7 to 28 fermions held together by a power-law potential in one dimension

N identical fermions move in the one-dimensional continuum at zero total momentum, with H = Σpᵢ²/2m + Σv(rᵢⱼ) over all pairs and v(r) = r⁴. Units are ħ = m = 1. They have four spin states. Bound the bottom E of the spectrum when these hold 2 + 2 + 2 + 1, 4 + 4 + 3 + 3 or 7 + 7 + 7 + 7 particles.

Bounds are rounded outwards (lower ones down, upper ones up), with each boson energy in the summary rounded up. Gaps come from the printed numbers.

Pairs. At zero total momentum H is the sum over pairs of ap² + v with a = 2/N (Hall–Post), so an even pair is above that operator's lowest even level, and an odd pair above its lowest odd one. Even pairs outnumber odd ones by at most Σ(column − row) over the Young diagram whose columns are the spin populations.
Stars. H is also half the sum, over each choice of a central particle, of the others moving independently around it in ap² + v with a = 1/(N − 1) (Lévy-Leblond). They must fill its levels by Pauli's rule. Let Fₙ be the sum of the lowest n, and F′ₙ the same for particles that must vanish at the centre, which see each odd level twice. A spin state with n particles then contributes [(N − n)Fₙ + nF′ₙ₋₁]/2.
Upper bounds come from determinants of oscillator orbitals, the lowest being exp(−r²/2s). With Q quanta, their internal kinetic energy is (Q + (1/2)(N − 1))/2s, and their potential energy is a sum of Talmi integrals Iₖ, the means of v in the densities r²ᵏ exp(−r²/2s). As v is convex in r², any tangent α + λr² lies below it, and that solvable problem bounds E from the same side (envelope theory).

N = 2 + 2 + 2 + 1. At a = 2/7 the even and odd levels are at least 0.459 and 1.648. The diagram gives 6, so on average at least 7.5 of the 21 pairs are odd, and E ≥ 13.5 × 0.459 + 7.5 × 1.648 ≥ 18.55. At a = 1/6 the lowest states are at or above 0.321, 1.150 and 2.257, so E ≥ 7.5 F₂ + 3 F′₁ + 3 F₁ = 7.5 × 1.471 + 3 × 1.150 + 3 × 0.321 ≥ 15.44. The determinant has Q = 3 and ⟨H⟩ = 3/s + (51/4)I₀ + 6I₁ + (9/4)I₂. At s = 0.194, I₀, I₁, … ≈ 0.11291, 0.56454, 1.3173, so ⟨H⟩ ≈ 15.464 + 7.791 and E ≤ 23.26. The tangent at r = 0.723 has α ≈ −0.2732 and λ ≈ 1.045, so E ≥ 21α + 6√(14λ) ≥ 17.21.

N = 4 + 4 + 3 + 3. At a = 1/7 the even and odd levels are at least 0.289 and 1.038. The diagram gives 1, so at least 45 of the 91 pairs are odd, and E ≥ 46 × 0.289 + 45 × 1.038 ≥ 60.00. At a = 1/13 the lowest states are at or above 0.191, 0.687, 1.348, 2.106 and 2.941, so E ≥ 10 F₄ + 4 F′₃ + 11 F₃ + 3 F′₂ = 10 × 4.332 + 4 × 3.480 + 11 × 2.226 + 3 × 1.374 ≥ 85.84. The determinant has Q = 18 and ⟨H⟩ ≈ 12.25/s + 3123 s². At s = 0.125, ⟨H⟩ ≈ 98.00 + 48.80 and E ≤ 146.80. The tangent at r = 0.797 has α ≈ −0.40349 and λ ≈ 1.2704, so E ≥ 91α + 24.5√(28λ) ≥ 109.40.

N = 7 + 7 + 7 + 7. At a = 1/14 the even and odd levels are at least 0.1825 and 0.6541. The diagram gives −42, so at least 210 of the 378 pairs are odd, and E ≥ 168 × 0.1825 + 210 × 0.6541 ≥ 168.0. At a = 1/27 the lowest states are at or above 0.1178, 0.4221, 0.8284, 1.2938, 1.8068, 2.3598, 2.9476 and 3.5665, so E ≥ 42 F₇ + 14 F′₆ = 42 × 9.7763 + 14 × 8.1514 ≥ 524.7. The determinant has Q = 84 and ⟨H⟩ ≈ 48.75/s + 47922 s². At s = 0.0798, ⟨H⟩ ≈ 610.9 + 305.2 and E ≤ 916.1. The tangent at r = 0.88 has α ≈ −0.5997 and λ ≈ 1.549, so E ≥ 378α + 97.5√(56λ) ≥ 681.3.

Summary. The first bound puts every pair in the even level. The gap is between the best lower bound and the upper one, relative to the trial state's kinetic energy.
N | no Pauli rule | parity | stars | envelope | upper bound | gap
2 + 2 + 2 + 1 | 9.63 | 18.55 | 15.44 | 17.21 | 23.26 | 30% (parity)
4 + 4 + 3 + 3 | 26.29 | 60.00 | 85.84 | 109.40 | 146.80 | 38% (envelope)
7 + 7 + 7 + 7 | 68.9 | 168.0 | 524.7 | 681.3 | 916.1 | 38% (envelope)
Subtracting the energy of a Gaussian state of as many bosons proves that antisymmetry costs at least 18.55 − 9.86 = 8.69 for N = 7, 109.40 − 26.90 = 82.50 for N = 14 and 681.3 − 70.4 = 610.9 for N = 28.